Local energies of the spin-½ XX double comb

Each cell n ∈ ℤ has spins aₙ, bₙ and cₙ of length ½ (ħ = 1), and

H = Σₙ [−(bˣₙbˣₙ₊₁ + bʸₙbʸₙ₊₁) + 2 (aˣₙbˣₙ + aʸₙbʸₙ + bˣₙcˣₙ + bʸₙcʸₙ)].

Bound the ground-state energy per cell, e, by Barta's inequality with Jastrow functions.

Bounds are rounded outwards (lower ones down, upper ones and ⟨H⟩ up). Gaps come from the printed bounds.

Turning every bₙ by π about z leaves no positive off-diagonal element. The ground state is then nonnegative, so for any ψ > 0, e is an average of the local energy Hψ/ψ per cell over configurations, and at least its minimum. A pattern lists the sites in the order a₁, b₁, c₁, a₂, … and repeats.

For ψ = 1 the local energy is 0 on ↑↑↑, −1 on ↑↑↓, −2 on ↑↓↑, −0.5 on ↑↑↑↑↑↓, −1.5 on ↑↑↑↑↓↑ and −2.5 on ↑↓↑↓↑↓, and a search of all patterns finds nothing lower than −2.5.

For ψ = Πₙ u^(2 (aᶻₙbᶻₙ + bᶻₙcᶻₙ)), lowering bᶻₙ and raising bᶻₙ₊₁ multiplies ψ by u^(−2aᶻₙ − 2cᶻₙ + 2aᶻₙ₊₁ + 2cᶻₙ₊₁); lowering aᶻₙ and raising bᶻₙ, by u^(2cᶻₙ); lowering bᶻₙ and raising cᶻₙ, by u^(−2aᶻₙ) (with the values before the move).

pattern | local energy | at u = 4/5
↑↑↑ | 0 | 0.0000
↑↑↓ | −u⁻¹ | −1.2500
↑↓↑ | −2u | −1.6000
↑↑↑↑↑↓ | −0.5u⁻¹ | −0.6250
↑↑↓↑↓↑ | −0.5(u⁻¹ + u²) − u | −1.7450
↑↑↓↑↓↓ | −0.5 − u⁻¹ | −1.7500
↑↓↑↓↑↓ | −2u − 0.5u⁴ | −1.8048

Each piece of the local energy depends on at most six consecutive spins, so a configuration is a path through overlapping words, and the lowest is a cycle. The table shows a few, including the lowest from a search of them all, the pattern ↑↓↑↓↑↓, so e ≥ −1.8048.

A matrix-product state of bond dimension 32 gives e ≤ −1.543. Each row below optimizes one factor for every product of z components of its type and of even degree. Distances count places in the order above. The factors printed above were simplified, so a row of the same type can do better. A gap is the distance to −1.543 as a fraction of |e| ≈ 1.543.

products | factors | e ≥ | gap | some lowest patterns | ⟨H⟩ in ψ | time
pairs, distance ≤ 1 | 3 | −1.769 | 15% | ↑↑↓↑↓↓, ↑↑↓↓↓↑, ↑↓↑↓↑↓ | −1.423 | 0.02 s
pairs, distance ≤ 2 | 6 | −1.709 | 11% | ↑↓↑, ↓↑↓, ↑↑↑↓↓↓ | −1.448 | 0.02 s
pairs, distance ≤ 3 | 9 | −1.618 | 4.9% | ↑↓↑, ↓↑↓, ↑↑↑↓↓↓ | −1.454 | 0.04 s
pairs, distance ≤ 4 | 12 | −1.598 | 3.6% | ↑↑↑↓↓↓, ↑↓↑↓↑↓, ↓↑↑↓↓↑ | −1.485 | 0.1 s
pairs, distance ≤ 5 | 15 | −1.596 | 3.4% | ↑↓↑, ↓↑↓, ↑↑↑↓↓↓ | −1.478 | 0.3 s
degree ≤ 4, distance ≤ 3 | 12 | −1.612 | 4.5% | ↑↓↑, ↓↑↓, ↑↑↑↓↓↓ | −1.470 | 0.05 s
degree ≤ 4, distance ≤ 4 | 24 | −1.588 | 2.9% | ↑↓↑, ↓↑↓, ↑↑↑↓↓↓ | −1.489 | 0.3 s

So local energies and that state give −1.588 ≤ e ≤ −1.543. The lower bound comes from the optimized factors of the row “degree ≤ 4, distance ≤ 4”, by a separate certificate that is not printed. For comparison, locally translation-invariant density matrices on nine spins give e ≥ −1.556 (0.6 s), a gap of 0.013, which is 3.5 times narrower than the 0.045 of local energies. Altogether, with those density matrices, −1.556 ≤ e ≤ −1.543.